The best shape of cluster for the Hubbard model on the square lattice with flux π at n = 5/6

Spin-½ electrons move on an infinite two-dimensional lattice with sites A and B in each cell. Each cell's bonds, with the far end's cell offset in brackets, are of two types:
  α: A–B, B–A(1,0), with t = 1
  β: A–A(0,1), with t = 1; B–B(0,1), with t = −1
Each site has four bonds.

  H = −Σ_bonds t T_ij + Σ_sites U d_i,

with T_ij = Σ_σ (c†_iσ c_jσ + h.c.), n_i = n_i↑ + n_i↓ and d_i = n_i↑ n_i↓. Here U = 6. There are n = 5/6 electrons per site, or 5/3 per cell, and e is the ground-state energy per site.

Which of these clusters of seven sites gives the highest lower bound on e? Sites are named by position, so B10 is site B of cell (1,0).
  (a) A00 B00 A01 A10 B10 A20 B20
  (b) A00 B00 A01 A10 B10 B11 A20
  (c) A02 B02 B03 B10 A11 B11 A12
  (d) A01 B01 B10 A11 B11 B12 A21
  (e) A01 B01 A02 A10 A11 B11 A12
  (f) A01 B01 B02 A10 A11 B11 B12
  (g) A00 B00 A01 B01 B02 A11 A12
  (h) A00 B00 A01 B01 A02 B02 A11
  (i) A00 B00 A01 B01 B02 A10 A11

Bounds are rounded outwards (lower ones down, upper ones up). Gaps come from the printed numbers.

Averaging a ground state over the lattice's symmetries keeps its energy and gives equivalent terms equal means. All sites are equivalent. Symmetries may change signs of c, so within a type a hopping on a bond of opposite t counts with a minus sign. So if a cluster operator h has the same total coefficient, for each type of term, as one cell of H − μ Σ n_i, then 2e − (5/3)μ = ⟨h⟩, which is at least the lowest level λ of h over all sectors of particle number and Sᶻ. Each bound has its own best μ, and a cluster's means refer to a mixture of the lowest states of h with the right density. A cell has two α bonds and two β bonds, so with the sites numbered as listed, equal weights are:
cluster | bonds | shape | weight of a bond (α, β) | of a site
(a) | α 12 24 45 56 67, β 13 | path | 2/5, 2 | 2/7
(b) | α 12 24 45 57, β 13 56 | tree | 1/2, 1 | 2/7
(c) | α 12 27 56, β 23 46 57 | tree | 2/3, 2/3 | 2/7
(d) | α 12 24 45 57, β 35 56 | tree | 1/2, 1 | 2/7
(e) | α 12 25 56, β 13 45 57 | tree | 2/3, 2/3 | 2/7
(f) | α 12 25 56, β 23 45 67 | tree | 2/3, 2/3 | 2/7
(g) | α 12 34 46 57, β 13 24 45 67 | two 4-rings | 1/2, 1/2 | 2/7
(h) | α 12 34 47 56, β 13 24 35 46 | two 4-rings, one dangling site | 1/2, 1/2 | 2/7
(i) | α 12 26 34 47, β 13 24 45 67 | two 4-rings, one dangling site | 1/2, 1/2 | 2/7

Upper bounds come from trial states. Uncorrelated sites, filled at random so as to minimize just the on-site terms, have energy 0. A Hartree–Fock state in a tripled cell (local spins up to 0.32, a net spin of 0.02 per site, densities that differ by up to 0.10 on equivalent sites) gives e ≤ −0.8046. Separate strips holding 7/8 of the bonds, in matrix-product states of bond dimension 120, give e ≤ −0.9221. A gap is the distance from a lower bound to −0.9221, relative to the energy 0.9221 gained over the uncorrelated sites.

Each bound is at its best μ. N lists the particle numbers in one optimal mixture, with uncertified probabilities.
cluster | equal weights | optimized weights | gap | N | seconds
(a) | −2.3225 | −1.9394 | 110% | 5 (0.21), 6 (0.75), 7 (0.04) | 3
(b) | −1.9064 | −1.6881 | 83% | 5 (0.17), 6 (0.83) | 4
(c) | −1.7381 | −1.6320 | 77% | 5 (0.17), 6 (0.83) | 1
(d) | −1.6592 | −1.3372 | 45% | 5 (0.17), 6 (0.83) | 2
(e) | −1.6171 | −1.3371 | 45% | 5 (0.17), 6 (0.83) | 2
(f) | −1.7207 | −1.5967 | 73% | 5 (0.17), 6 (0.83) | 1
(g) | −1.5756 | −1.3250 | 44% | 5 (0.17), 6 (0.83) | 1
(h) | −1.5071 | −1.3205 | 43% | 5 (0.17), 6 (0.83) | 1
(i) | −1.5071 | −1.3205 | 43% | 5 (0.17), 6 (0.83) | 1

Clusters (h) and (i) tie for best either way. Here a cluster with more bonds always gives the better optimized bound. Reweighting helps (a) most, by 0.3831.

The weights of (a), at μ = 0.86, round to
  h = −1.43 T_12 − 0.45 T_24 − 0.08 T_45 − 0.04 T_56 − 2 T_13 + 5.79 d_1 + 2.43 d_2 + 2.99 d_3 + 0.67 d_4 + 0.13 d_5 − 0.01 d_6 − 0.68 n_1 − 0.71 n_2 − 0.25 n_3 − 0.06 n_4 − 0.04 n_5 + 0.02 n_6.
With 0, 1, 2, … electrons the lowest levels are about 0.00, −3.03, −4.91, −5.21, −5.313, −5.313, −5.313, −5.313, −5.308, −5.24, −5.11, −4.20, −2.45, 1.98, 8.56. The proved minimum gives e ≥ [−5.3133 + 0.86 × 5/3]/2 ≥ −1.9400. A separate certificate, not shown, has less rounded coefficients, and its own minimum over all particle numbers gives −1.9394.

For (h), at μ = 1.29, h is the sum over rows of the coefficient times the average of the operators.
operators | equal share | mean at equal shares (uncertified) | optimized coefficient, rounded
T_ij on α bonds, total −2:
  T_12, T_56 | 1/2 | 1.29 | −0.15
  T_34 | 1/4 | 0.78 | −0.96
  T_47 | 1/4 | 1.27 | −0.89
T_ij on β bonds, total −2:
  T_13, T_35 | 1/2 | 1.01 | −0.17
  −T_24, −T_46 | 1/2 | 0.74 | −1.83
d_i, total 12:
  d_1, d_5 | 2/7 | 0.10 | 0.52
  d_2, d_6 | 2/7 | 0.08 | 1.87
  d_3 | 1/7 | 0.10 | 1.36
  d_4 | 1/7 | 0.12 | 7.59
  d_7 | 1/7 | 0.02 | 0.66
n_i, total −2.58:
  n_1, n_5 | 2/7 | 0.91 | −0.06
  n_2, n_6 | 2/7 | 0.87 | −0.35
  n_3 | 1/7 | 0.84 | −0.27
  n_4 | 1/7 | 0.86 | −1.8
  n_7 | 1/7 | 0.59 | −0.1
The levels are about 0.00, −3.00, −4.39, −4.61, −4.73, −4.793, −4.793, −4.764, −4.51, −4.20, −3.65, −2.96, −2.06, 0.44, 6.84. The proved minimum gives e ≥ [−4.7930 + 1.29 × 5/3]/2 = −1.3215. A separate certificate with less rounded coefficients gives −1.3205. Equal weights let ⟨T_12⟩ exceed ⟨T_34⟩ by 0.51, and the optimum brings both to about 0.87.

The gap 0.3984 of (h) splits among the terms of H by the difference of their uncertified means (each T as on the first bond of its type):
term | coefficient per site | mean in the bound | in the best trial state | part of the gap
T_ij on α bonds | −1 | 0.86618 | 0.61353 | 0.253
T_ij on β bonds | −1 | 0.86702 | 0.68272 | 0.184
d_i | 6 | 0.06880 | 0.06236 | −0.039

Two shapes can share H, each adding its own λ. Pairing (h) with (a), (b), (c), (d), (e), (f), (g) or (i) gains nothing at this precision.

Result: −1.3205 ≤ e ≤ −0.9221, a gap of 43%. The lower bound comes from the separate certificate for cluster (h). The best mean-field energy found, −0.8046, is too high by 0.1175 to 0.5159.

With U set to zero, the optimized bounds become (a) −2.7300, (b) −2.4153, (c) −2.3825, (d) −1.9721, (e) −1.9721, (f) −2.3527, (g) −1.9721, (h) −1.9721 and (i) −1.9721, so now (d), (e), (g), (h) and (i) tie for best.